Two qubits with antisymmetric exchange, and two modes with anisotropic coupling

With Pauli matrices X, Y, Z and untruncated oscillators a and b, in units of a's quantum,
H = Z₁ + Z₂ + 0.5(X₁Z₂ − Z₁X₂) + a†a + b†b + [(0.6X₁ − 0.3iY₁ + 0.3X₂ − 0.15iY₂)a† + h.c.] + [(0.4X₁ + 0.2iY₁)b† + h.c.].
Bound the ground energy E from below, by sums of squares and by constraints on the ground state's moments.

Bounds are rounded outwards (lower ones down, upper ones up). Gaps and percentages come from the printed numbers, unless stated otherwise.

H is real. A Ritz state with up to 10 quanta gives E ≤ −2.46099340, which is S ≈ 0.225 below the uncoupled level at −2.236. Dropping the squares A†A with A = 0.6X₁ − 0.3iY₁ + 0.3X₂ − 0.15iY₂ + a and A†A with A = 0.4X₁ + 0.2iY₁ + b leaves −0.7625 + 0.8Z₁ + 0.91Z₂ − 0.36X₁X₂ + 0.5(X₁Z₂ − Z₁X₂) − 0.09Y₁Y₂, so E ≥ −2.7440, a gap of 1.3 S.

Any other squares A†A may be dropped too, if what remains acts on the qubits alone. Letting A combine a, a†, b, b† and qubit operators of the same symmetry gives −2.4833, closing 92% of that gap. Further terms in A, the best pair first, with the runners-up in brackets:
Z₁b and Z₁b†: −2.4694, 97% closed (in their place, the pair with Z₁Z₂b would reach about −2.4734 and that with Z₁a −2.4743).
X₁Z₂a and X₁Z₂a†: −2.4662, 98% closed (in their place, the pair with X₁a would reach about −2.4663 and that with X₁b −2.4664).
X₁Z₂b and X₁Z₂b†: −2.4635, 99% closed (in their place, the pair with X₁b would reach about −2.4638 and that with Z₁Z₂a −2.4651).

Pruned and rounded, such a certificate is H = R + Σ Qᵢⱼvᵢ†vⱼ, with Q positive semidefinite and given by its lower triangle:
v = (X₁, iY₁, X₂, iY₂, Z₁Z₂, a, a†, b, b†),
Q = [0.674; −0.486, 0.47; 0.032, 0.002, 0.445; −0.056, 0.03, −0.46, 0.482; −0.184, 0.228, 0.224, −0.212, 0.232; 0.58, −0.36, 0.233, −0.229, 0.007, 0.966; 0.02, −0.06, 0.067, −0.079, −0.007, 0, 0.034; 0.26, 0.059, 0.006, −0.006, 0.075, −0.021, −0.069, 0.954; 0.14, −0.141, −0.006, −0.006, −0.075, 0.069, 0.021, 0, 0.046].
Expanding reproduces H's terms with oscillators, for example:
X₁a: 0.58 + 0.02 = 0.6
iY₁a: 0.36 − 0.06 = 0.3
X₂a: 0.233 + 0.067 = 0.3
iY₂a: 0.229 − 0.079 = 0.15
X₁b: 0.26 + 0.14 = 0.4
iY₁b: −0.059 − 0.141 = −0.2
a†a: 0.966 + 0.034 = 1
b†b: 0.954 + 0.046 = 1
X₂b: 0.006 − 0.006 = 0
iY₂b: 0.006 − 0.006 = 0
What remains is R = −2.383 + 0.028Z₁ + 0.08Z₂ − 0.064X₁X₂ + 0.044X₁Z₂ − 0.06Y₁Y₂ − 0.076Z₁X₂, whose lowest eigenvalue gives E ≥ −2.525. This short version closes 77% of the first gap.

Allowing every A that is linear in the oscillators is the same as minimizing ⟨H⟩ over moments of degree 2 with all ⟨A†A⟩ ≥ 0, and gives −2.46111. An eigenstate also has ⟨[H, O]⟩ = 0, which that optimum violates. Of the most violated cases, these four gain most, with shares from unrounded bounds:
[H, Z₁X₂a] = −0.3Z₁ + 0.3X₁X₂ − 0.6iY₁X₂ − 0.15Z₁Z₂ − Z₁X₂a + 2iZ₁Y₂a − 0.6(X₁X₂a² − X₁X₂a†a) − 1.2i(Y₁X₂a² + Y₁X₂a†a) + 0.3(Z₁Z₂a² − Z₁Z₂a†a) + 0.4(X₁X₂ab − X₁X₂b†a) − 0.8i(Y₁X₂ab + Y₁X₂b†a) has the mean −0.0013. Imposed alone, it closes under 1% of what is left.
[H, Z₁X₂b] = −0.2X₁X₂ − 0.4iY₁X₂ − Z₁X₂b + 2iZ₁Y₂b − 0.6(X₁X₂ab − X₁X₂a†b) − 1.2i(Y₁X₂ab + Y₁X₂a†b) + 0.3(Z₁Z₂ab − Z₁Z₂a†b) + 0.4(X₁X₂b² − X₁X₂b†b) − 0.8i(Y₁X₂b² + Y₁X₂b†b) has the mean −0.0011. Imposed alone, it closes under 1% of what is left.
[H, iY₁X₂a] = −0.3iY₁ − 0.3X₂ − 0.15iY₁Z₂ − 0.6Z₁X₂ − X₁a + 2(X₁X₂a − Y₁Y₂a) − iY₁X₂a + 0.3i(Y₁Z₂a² − Y₁Z₂a†a) − 1.2(Z₁X₂a² + Z₁X₂a†a) − 0.8(Z₁X₂ab + Z₁X₂b†a) has the mean −0.0015. Imposed alone, it closes under 1% of what is left.
[H, Y₁Y₂a] = 0.15iY₁ + 0.3iY₂ + 0.3iY₁Z₂ + 0.6iZ₁Y₂ − 2i(X₁Y₂a + Y₁X₂a) − Y₁Y₂a + 0.6i(Y₁Z₂a² + Y₁Z₂a†a) + 1.2i(Z₁Y₂a² + Z₁Y₂a†a) + 0.8i(Z₁Y₂ab + Z₁Y₂b†a) has the mean −9.5e-4. Imposed alone, it closes under 1% of what is left.
A ground state has ⟨O†[H, O]⟩ ≥ 0 as well, since O cannot lower its energy. The cases that limit the fourth moments are
O = a²: ⟨1.2X₁a†²a − 0.6iY₁a†²a + 0.6X₂a†²a − 0.3iY₂a†²a + 2a†²a²⟩ ≤ 0.
O = ab: ⟨0.4X₁a†b†a + 0.2iY₁a†b†a + 0.6X₁a†b†b − 0.3iY₁a†b†b + 0.3X₂a†b†b − 0.15iY₂a†b†b + 2a†b†ab⟩ ≤ 0.
O = b²: ⟨0.8X₁b†²b + 0.4iY₁b†²b + 2b†²b²⟩ ≤ 0.

In the table O runs over the products whose commutator fits the degree, and ⟨Oᵢ†[H, Oⱼ]⟩ is a positive matrix.
constraints | moments | lower bound | gap/S | time
degree 2: squares | 125 | −2.46111 | 5.2e-4 | 20 ms
and [H, O] | 125 | −2.461037 | 1.9e-4 | 30 ms
and O†[H, O] | 125 | −2.461037 | 1.9e-4 | 60 ms
degree 4: squares alone | 571 | −2.46111 | 5.2e-4 | 0.6 s
and O†[H, O] for O = a², ab, b² | 571 | −2.461008 | 6.5e-5 | 0.6 s
and [H, O] | 571 | −2.4609962 | 1.2e-5 | 1 s
and O†[H, O] | 571 | −2.46099342* | 8.9e-8 | 3 s
*Proved, but the solver was too inaccurate to tell whether these constraints give more.
Squares of degree 4 alone gain nothing, as their quartic terms cannot cancel. The solver's residuals are bounded with the ground state's ‖aᵏψ‖ ≤ 1.35ᵏ and ‖bᵏψ‖ ≤ 0.6ᵏ, which follow from taking those powers for O. Maximizing ⟨H⟩ under the last row's constraints gives E ≤ −2.4609934 with no trial state.

With ⟨H⟩ held below the Ritz bound, the sixth row encloses these moments of the equal mixture of ground states:
moment | first row's optimum (uncertified) | proved
⟨Z₁⟩ | −0.675 | [−0.6754, −0.6753]
⟨Z₂⟩ | −0.938 | [−0.9378, −0.9377]
⟨X₁Z₂⟩ | −0.647 | [−0.6472, −0.6470]
⟨Z₁X₂⟩ | 0.279 | [0.2789, 0.2791]
⟨X₁a⟩ | −0.301 | [−0.3007, −0.3006]
⟨iY₁a⟩ | 0.055 | [0.0552, 0.0553]
⟨X₂a⟩ | −0.061 | [−0.0606, −0.0605]
⟨iY₂a⟩ | 0.068 | [0.0678, 0.0679]
⟨X₁b⟩ | −0.277 | [−0.2770, −0.2769]